The best order of 4 unequal screened charges in a linear harmonic trap

4 classical particles move on the x axis: 1 of kind A (charge q = 1, trap energy x²), 1 of kind B (charge q = 1, trap energy 1.5x²) and 2 of kind C (charge q = 1, trap energy 2x²). A pair at distance r adds qq′ exp(−r)/r. Find the order in the ground state, and enclose its energy E₀.

Bounds, including the cost of other orders, are rounded outwards (lower ones down, upper ones up), and the closest rival's energy down and its slack up. Percentages come from the printed bounds.

Clusters first. Write each trap energy as kx²/2. The k total 13, so Lagrange's identity bounds the trap energy below by Σ_pairs kk′r²/26, and each pair can be minimized alone.
pair | number | energy | best r | minimum
AB | 1 | (3/13)r² + exp(−r)/r | 1.14 | 0.5805
AC | 2 | (4/13)r² + exp(−r)/r | 1.052 | 0.6725
BC | 2 | (6/13)r² + exp(−r)/r | 0.937 | 0.8234
CC | 1 | (8/13)r² + exp(−r)/r | 0.861 | 0.9472
So E₀ ≥ 4.51. The sum of a triple's three such pair energies has the minimum (certified as below) ACB 2.327 (×2), ACC 2.608 (×1), BCC 3.026 (×1). Each pair lies in 2 triples, and dividing the total by 2 gives E₀ ≥ 5.14.

In a fixed order each pair energy is convex in x′ − x, so it lies above its tangent at trial positions, a constant force qq′ e⁻ʳ(1 + r)/r². The particles then decouple. With G the net force on one from the others, minimizing kx²/2 − Gx gives E ≥ E_trial − Σ (kx − G)²/(2k) for that whole order. Take ACCB at −1.07, −0.35, 0.23, 0.87. For each later particle, a row gives the distance, the pair energy and the force on that particle.
A₁ | 0.72, 0.676, 1.615 | 1.3, 0.2096, 0.371 | 1.94, 0.0741, 0.112
C₂ | 0.58, 0.9653, 2.63 | 1.22, 0.242, 0.44
C₃ | 0.64, 0.8239, 2.111
particle | G | kx | slack
A₁ | −2.098 | −2.14 | 0.00044
C₂ | −1.455 | −1.4 | 0.00038
C₃ | 0.89 | 0.92 | 0.00011
B₄ | 2.663 | 2.61 | 0.00047
The rows' pair energies sum to 0.9597 + 1.2073 + 0.8239, and the trap adds 2.6311. The minimum for ACCB is therefore in [5.6206, 5.6221].

trial for ACCB | lower | upper | gap/E₀
equal spacing 0.6 from −1, matched to the equilibrium | 5.18 | 5.70 | 9.2%
equilibrium rounded to 0.1 | 5.559 | 5.646 | 1.5%
equilibrium rounded to 0.01 | 5.6206 | 5.6221 | 0.027%
equilibrium rounded to 0.001 | 5.6217789 | 5.6217816 | 4.8×10⁻⁵%
Measured from the final upper bound, the cluster bounds leave 20% and 8.6%.

The closest rival, ABCC, taken at −1.13, −0.44, 0.15, 0.75, has the unbalanced forces −0.032, 0.098, −0.12, 0.034, so it can't go below its energy less its slack, 5.872 − 0.004 = 5.868. Certifying all 6 orders (up to reflection) at their equilibria, in interval arithmetic, took under 0.01 s.
rank | order | spacings | E, at least
1 | ACCB | 0.71, 0.58, 0.64 | 5.6217809
2 | ABCC | 0.69, 0.58, 0.60 | 5.872
3 | ACBC | 0.71, 0.57, 0.59 | 5.941
4 | BACC | 0.61, 0.57, 0.60 | 6.351
5 | BCAC | 0.63, 0.56, 0.57 | 6.418
6 | CABC | 0.57, 0.56, 0.58 | 6.76
The first equilibrium's energy is at most 5.6217810. So 5.6217809 ≤ E₀ ≤ 5.6217810, and the ground state is ACCB. Any inequivalent order costs at least 0.25 more, about 4.4% of E₀.